The vertical singlet–triplet gap of cyclopropanone, by partitioning

Cyclopropanone, C₃H₄O, has the SMILES O=C1CC1, whose order numbers its heavy atoms. The conformer taken has these (x, y, z) in Å and their images under x → −x and y → −y: O1 (0, 0, 2.14), C2 (0, 0, 0.94), C3 (0, 0.79, −0.31), H on C3 (−0.91, 1.29, −0.61). Ĥ is the Coulomb Hamiltonian of 22 electrons (8 more are frozen) in 13 orbitals: 4a₁² 5a₁² 2b₂² 6a₁² 1b₁² 7a₁² 3b₂² 1a₂² 2b₁² 8a₁² 4b₂² of Hartree–Fock (RHF) in cc-pVDZ, and the lowest 2 of the 9 virtual combinations closest to the STO-3G space. Its rounded integrals define a finite-basis problem, not the continuum one. Energies are in mEh, with totals counted from E(RHF) = −190.740 Eh. The Fock levels are 4a₁ −1402 (66% on O1), 5a₁ −1149, 2b₂ −866 (36% on H), 6a₁ −758 (23% on H), 1b₁ −673 (33% on H), 7a₁ −670 (62% on O1), 3b₂ −608 (48% on O1), 1a₂ −550 (52% on H), 2b₁ −513 (62% on O1), 8a₁ −463, 4b₂ −384 (43% on O1), 3b₁ 220 (56% on C2) and 5b₂ 440. Percentages are uncertified weights of orbitals on atoms (all H together) and, below, of vectors in excitations i → a of the RHF determinant (only the largest are listed). The active orbitals are then relaxed to minimize the mean energy of the two states below (CASSCF), and keep their names.

Bound G = E(triplet) − E(singlet) between the lowest states of each spin in these orbitals (labels in C₂v), from growing sets of perturbatively selected configurations. Bounds are rounded outwards. Widths are taken from the printed bounds; other table entries, intermediate steps and diagnostics use unrounded values.

As an exception, the bounds on G come from the printed bounds on the two energies. The Ritz bound U is rounded up.

Each set starts from the heaviest configuration in its spin's lowest state, as found by an untimed diagonalization. The kept configurations give a Ritz bound U, with residual r. Replacing Ĥ's block among the others by anything smaller gives a lower bound, as a small Schur complement. Two choices are a flat floor q, and a scaled diagonal U + κ(D − U), with D each configuration's mean energy. The best q and κ are found from that whole block, and proved by Cholesky factorizations. For small r, the scaled bound is usually about U − e₂/κ, where e₂ = Σr²/(D − U) is the second-order correction.

The singlet (635 ¹A₁ states) starts from RHF's occupations. Its largest second-order terms are 21.4 (2b₁² → 3b₁²), 12.1 (8a₁² → 5b₂²) and 3.72 (1b₁ 2b₁ → 3b₁²). With a residual norm of 239.08 and q = 314, the flat bound is 161.25 − √(152.75² + 239.08²) ≈ −122.5.
kept | ms | U | ‖r‖ | q | flat bound | e₂ | κ | scaled bound | state that limits κ
1 | 120 | 8.5 | 239 | 314 | −122.5 | 53.3 | 0.54 | −76.1 | 62% 4b₂² → 3b₁²
5 | 78 | −33.3 | 148 | 315 | −88.4 | 13.0 | 0.57 | −55.7 | 60% 4b₂² → 3b₁²
17 | 77 | −41.0 | 102 | 513 | −59.9 | 5.30 | 0.65 | −49.3 | 43% 7a₁ 8a₁ → 3b₁²
52 | 71 | −45.5 | 43.0 | 692 | −48.2 | 0.862 | 0.70 | −46.9 | 29% 3b₂ 2b₁² 4b₂ → 3b₁² 5b₂²
129 | 91 | −46.29 | 16.7 | 710 | −46.70 | 0.106 | 0.71 | −46.46 | 17% 7a₁² 3b₂ 4b₂ → 3b₁² 5b₂²
286 | 160 | −46.393 | 5.03 | 1011 | −46.419 | 0.00868 | 0.72 | −46.407 | 41% 7a₁² 3b₂ 4b₂ → 3b₁² 5b₂²
With 129 kept, the scaled bound is 0.058 under the uncertified −46.402, and the flat one 0.30. Plain U − e₂ is no bound: with 1 kept it gives −44.8, above that −46.402.

The triplet (760 ³A₂ states) starts from 4b₂ → 3b₁. Its largest second-order terms are 21.3 (3b₂ → 3b₁), 17.1 (3b₂ 2b₁ → 3b₁²) and 12.4 (8a₁² 4b₂ → 3b₁ 5b₂²). With a residual norm of 231.43 and q = 263, the flat bound is 206.94 − √(56.06² + 231.43²) ≈ −31.2.
kept | ms | U | ‖r‖ | q | flat bound | e₂ | κ | scaled bound | state that limits κ
1 | 160 | 150.9 | 231 | 263 | −31.2 | 71.3 | 0.38 | 32.3 | 62% 3b₂ → 3b₁
7 | 140 | 103.2 | 150 | 458 | 47.7 | 16.3 | 0.65 | 78.5 | 38% 7a₁ 1a₂ → 3b₁²
18 | 180 | 94.8 | 116 | 600 | 68.8 | 8.10 | 0.65 | 82.3 | 48% 7a₁ 1a₂ → 3b₁²
60 | 130 | 88.8 | 62.5 | 616 | 81.1 | 2.00 | 0.66 | 85.6 | 49% 7a₁ 1a₂ → 3b₁²
153 | 180 | 86.94 | 23.3 | 647 | 85.91 | 0.242 | 0.69 | 86.57 | 38% 2b₁ → 5b₂
344 | 430 | 86.709 | 6.72 | 1116 | 86.661 | 0.0172 | 0.76 | 86.684 | 20% 3b₂ 2b₁ → 5b₂²
With 153 kept, the scaled bound is 0.12 under the uncertified 86.692, and the flat one 0.78. Plain U − e₂ is no bound: with 7 kept it gives 86.9, above that 86.692. Ignoring the signs outside the kept 153, as Gershgorin's discs do, would cut κ from 0.69 to 0.08.

Factorizations show that no other symmetry of either spin in this space falls below its bound. Row by row, with the better lower bound, G lies in [23.8, 227.0], [111.8, 158.9], [123.3, 144.1], [131.1, 135.7], [132.86, 133.40] and [133.077, 133.116]. The last is [3.6212, 3.6223] eV, with a width of 0.029% of the uncertified |G| = 133.1 mEh. In this space the singlet is lower, as row 1 is the first to show.

Varying O1–C2 (moving its two sides rigidly), with new orbitals and about 45% kept:
O1–C2 | singlet | energy | triplet | energy | G
1.00 Å | ¹A₁, 97% RHF's occupations | [54.802, 54.812] | ³A₂, 95% 4b₂ → 3b₁ | [228.645, 228.667] | [173.833, 173.865]
1.20 Å | ¹A₁, 94% RHF's occupations | [−46.407, −46.393] | ³A₂, 87% 4b₂ → 3b₁ | [86.684, 86.709] | [133.077, 133.116]
1.40 Å | ¹A₁, 85% RHF's occupations | [0.481, 0.499] | ³A₂, 81% 4b₂ → 3b₁ | [86.690, 86.730] | [86.191, 86.249]

So G falls at each step from 1.00 Å to 1.40 Å.